Lehmann's bounds on two ¹Σ⁺ levels of NeN¹⁵⁺ at R = 1 bohr

Two electrons move in the continuum around fixed nuclei: Ne and N are a distance R apart, where R = 1. In atomic units Ĥ = h₁ + h₂ + 1/r₁₂, with h = −∇²/2 − 10/r_Ne − 7/r_N. Energies omit the nuclear repulsion, 70/1 = 70. The point group is C∞v, of whose rotations about the z axis only multiples of 45° are used to sort the states. In the sector ¹Σ⁺ (totally symmetric), the levels are E₀ ≤ E₁ ≤ …, with each multiplet counted once. Enclose the lowest few together.

Energy bounds are rounded outwards (lower ones and ρ down, upper ones up), and certified gaps are rounded up. The height above E₀ and its percentage come from the printed bounds.

The states of h below −8.2 are counted by the eigenvalues above 1 of its Birman–Schwinger kernel. Expanding that in 1300 Sturmians, with a bound on the rest, shows that eigenvalue number 23 is at most 0.974, so there are only 22: 8×σ + 5×π + 2×δ. Gaussian orbitals |i⟩ approximate those, and 5×σ + 2×π more allow for correlation. Bounds on their residuals prove h ≥ Σ eᵢ|i⟩⟨i| − 8.2(1 − P), where P projects on all 31. These are the main ones used below, with their radius about the centre of charge, their mean inverse distance from each kind of centre (which shows where they sit) and their e:

orbital | √⟨r²⟩ | ⟨1/r_Ne⟩ | ⟨1/r_N⟩ | e
1σ | 0.444 | 10.00 | 1.00 | −57.061
2σ | 0.620 | 1.03 | 6.93 | −34.623
3σ | 0.472 | 2.43 | 1.79 | −21.640
4σ | 0.84 | 2.60 | 0.79 | −17.898
5σ | 1.1 | 0.86 | 1.86 | −13.483
6σ | 0.75 | 1.72 | 1.89 | −12.373

Without repulsion a configuration has its bare energy, the sum of its e. A state with an electron outside P is only known to lie above −57.061 − 8.2 = −65.261, a ceiling on every bound from these orbitals. Bazley's projection restores part of the repulsion: by Cauchy–Schwarz, 1/r₁₂ is at least the operator that is (Q r₁₂ Q)⁻¹ on a set Q of configurations and 0 elsewhere, so that replacement lowers every level.

Alone in Q, a configuration is lifted by 1/⟨r₁₂⟩, which is less than its true ⟨1/r₁₂⟩, while the others stay at their bare energies. The lowest few are:

sector | configuration | bare | ⟨r₁₂⟩ | bare + 1/⟨r₁₂⟩ | ⟨1/r₁₂⟩
¹Σ⁺ | (1σ)² | −57.061 − 57.061 = −114.122 | 0.2187 | −109.55 | 6.25
¹Σ⁺ | 1σ 2σ | −57.061 − 34.623 = −91.684 | 1.006 | −90.69 | 1.03
¹Σ⁺ | 1σ 3σ | −57.061 − 21.640 = −78.701 | 0.5715 | −76.95 | 2.41
¹Σ⁺ | 1σ 4σ | −57.061 − 17.898 = −74.959 | 0.5517 | −73.15 | 2.53
¹Σ⁺ | 1σ 5σ | −57.061 − 13.483 = −70.544 | 1.314 | −69.78 | 0.860
¹Σ⁺ | 1σ 6σ | −57.061 − 12.373 = −69.434 | 0.8473 | −68.25 | 1.72
¹Σ⁺ | (2σ)² | −34.623 − 34.623 = −69.246 | 0.3181 | −66.10 | 4.32

That projection supplies a ρ ≤ Eₙ. Take the lowest n Ritz functions ψ of K correlated Gaussians, with upper bounds λ and residuals r = (Ĥ − λ)ψ. If their matrix of (Ĥ − x)(Ĥ − ρ) has k negative eigenvalues, then at least k levels lie between x and ρ, so Eₙ₋ₖ > x. That is Lehmann's bound. Even with half its kinetic energy, h is certified to stay above −122. So with T the electrons' kinetic energy and any s > 0, Ĥ + c ≥ (T + s)/2 for c = 244 + s/2. Dividing the product by Ĥ + c gives a weighted bound, in which (ρ + c)μ takes the place of ‖r‖² when x is near λ, for a certified μ ≥ 2⟨r|(T + s)⁻¹|r⟩. For comparison, "one by one" estimates the gap from applying that to single functions from the top down, each taking as its ρ the better of the result for the level above and Bazley's bound on it.

¹Σ⁺ has 13·14/2 (σ⊗σ) + 7·8/2 (π⊗π) + 2·3/2 (δ⊗δ) = 122 configurations. With Q made from the lowest orbitals:

orbitals | size of Q | E₀ ≥ | E₁ ≥ | E₂ ≥
1 | 1 | −109.551 | −91.684 | −78.701
2 | 3 | −109.550 | −90.690 | −78.701
3 | 6 | −109.485 | −90.676 | −76.896
5 | 7 | −109.477 | −90.676 | −76.888
8 | 13 | −109.393 | −90.674 | −76.880
12 | 25 | −109.367 | −90.667 | −76.772
22 | 54 | −109.328 | −90.666 | −76.739
25 | 84 | −109.247 | −90.659 | −76.628
31 | 122 | −108.693 | −90.656 | −76.523

Take n = 2, ρ = −76.53, s = 50 and c = 269. In brackets is each Ritz value's gap to its weighted lower bound, with both rounded outwards:

K | λ₀ | λ₁ | seconds
8 | −107.126 (9.882) | −89.717 (21.163) | 0.1
16 | −107.837 (1.545) | −90.479 (3.622) | 0.2
32 | −107.929 (0.076) | −90.576 (0.605) | 0.5
64 | −107.9338 (0.0089) | −90.594 (0.028) | 1.9
128 | −107.93431 (0.00058) | −90.5952 (0.0015) | 5.1
256 | −107.934341 (0.000075) | −90.59528 (0.00026) | 19

At K = 256, the certified gaps compare with the estimates from the matrix's diagonal alone:

level | ‖r‖²/(ρ − λ) | unweighted gap | μ(ρ + c)/(ρ − λ) | weighted gap | one by one
E₀ | 51.2/31.404341 ≈ 1.6 | 1.7 | 1.21×10⁻⁵·192.47/31.404341 ≈ 7.4×10⁻⁵ | 0.000075 | 0.00012
E₁ | 41.6/14.06528 ≈ 3.0 | 3.0 | 1.85×10⁻⁵·192.47/14.06528 ≈ 0.00025 | 0.00026 | 0.00025

level | leading configurations (uncertified) | best enclosure | height above E₀
E₀ | (1σ)² over 99% | [−107.934416, −107.934341] | —
E₁ | 1σ 2σ over 99% | [−90.59554, −90.59528] | [17.338801, 17.339136] (±0.00097%)